C–H stretches of ethyl hydroperoxide with 4 quanta

In ethyl hydroperoxide (SMILES CCOO), with the dihedrals O–O–C–C near 175° and C–O–O–H near 120°, take 2 C–H bonds that share their C atom, namely those of the CH₂ group, and no other motion. With Δrᵢ a bond's extension and Morse parameters a = (1.97, 1.98) Å⁻¹, let xᵢ = aᵢΔrᵢ ∈ ℝ, pᵢ = −i∂/∂xᵢ and yᵢ = 1 − exp(−xᵢ). Masses, angles and B3LYP/def2-SVP force constants, rounded, give in cm⁻¹

H = 70.4p₁² + 71.1p₂² − 3.33p₁p₂ + 33000y₁² + 32100y₂² + 750y₁y₂.

With eigenvalues E₀ ≤ E₁ ≤ … counted by multiplicity, enclose the cluster E₁₀ to E₁₄, in which the bonds share 4 quanta. All claims are about this model, not about experiment.

Bounds, including derived ones and the highest Ritz value, are rounded outwards (lower ones down, upper ones up), and the fraction paid for each cross term is rounded up. Percentages come from the printed numbers.

Uncoupled, the Morse levels are 3048.409(v + ½) − 70.4(v + ½)² for bond 1 and 3021.463(v + ½) − 71.1(v + ½)² for bond 2. In products of those states the cluster's diagonal energies are 13788.9 for |40⟩; 14187.8 for |31⟩; 14300.5 for |22⟩; 14126.9 for |13⟩; 13667.1 for |04⟩. Moving one quantum gives elements such as ⟨40|H|31⟩ = −30.1, ⟨31|H|22⟩ = −37.0, ⟨22|H|13⟩ = −36.9 and ⟨13|H|04⟩ = −30.0; for harmonic bonds 1 and 2 with a single quantum it would be −1.665·21.45 + 375/21.45 = −18.2, where 21.45 is the geometric mean of √(33000/70.4) and √(32100/71.1). The eigenvalues of this block are the usual local-mode estimate, and are not bounds.

To count levels, pay for each cross term out of its two squares (2|ab| ≤ a² + b²). That leaves 0.976 of the pᵢ² terms and 0.988 of the yᵢ² terms, so H is at least a sum of Morse oscillators with levels 2993.482(v + ½) − 68.7104(v + ½)² for bond 1 and 2967.021(v + ½) − 69.3936(v + ½)² for bond 2. It gives E₁₀ ≥ 13425.9, which is 237 too low. But it has just 15 states with at most 4 quanta, and the lowest of the others, |05⟩, proves E₁₅ ≥ 15699.

That is 1379 above the highest Ritz value in those 15 products, 14319.69, so Temple's inequality, with that Ritz vector's variance, gives E₁₄ ≥ 14305.05. For the other levels it would divide by spacings inside the cluster. Lehmann's method needs only the outer gap: if (H − λ)(H − 15699) is negative on a j-dimensional space, then E_(15−j) > λ. The table gives the distance between Lehmann's and Ritz's bounds before rounding (but with their floating-point margins), for three levels and for the widest in the cluster, which is also given relative to the cluster's spread of 653.

quanta in the basis | functions | E₀ | E₁₀ | E₁₄ | widest | widest/spread | time
≤ 4 | 15 | 0.00017 | 5.7 | 15 | 15 | 2.3% | 20 ms
≤ 6 | 28 | 3.4×10⁻⁶ | 1.2 | 1.9 | 2.7 | 0.41% | 30 ms
≤ 8 | 45 | 4.1×10⁻⁷ | 0.045 | 0.056 | 0.080 | 0.012% | 30 ms
≤ 10 | 66 | 3.7×10⁻⁷ | 0.0031 | 0.0027 | 0.0035 | 0.00054% | 40 ms

The best enclosures are 2999.51240 ≤ E₀ ≤ 2999.51241 and the following. The last column is the Ritz state's weight on products with all quanta in one bond, uncertified.

level | enclosure | block's eigenvalue | which is | weight
E₁₀ | [13662.9761, 13662.9793] | 13665.11 | too high | 1.00
E₁₁ | [13784.4312, 13784.4342] | 13786.57 | too high | 0.99
E₁₂ | [14117.6846, 14117.6882] | 14119.90 | too high | 0.004
E₁₃ | [14179.3826, 14179.3861] | 14181.59 | too high | 0.01
E₁₄ | [14315.8958, 14315.8986] | 14318.00 | too high | 0.0002

The same calculation encloses the lower clusters. The lowest 2 levels of a cluster span [44.219, 44.220] with 1 quantum, [57.337, 57.338] with 2, [88.657, 88.659] with 3 and [121.45, 121.46] with 4. So for these C–H bonds the span provably grows from 1 to 4 quanta.

Gaps and ratios use the printed bounds unless stated. Intermediate decimals and uncertified values are each rounded from full precision.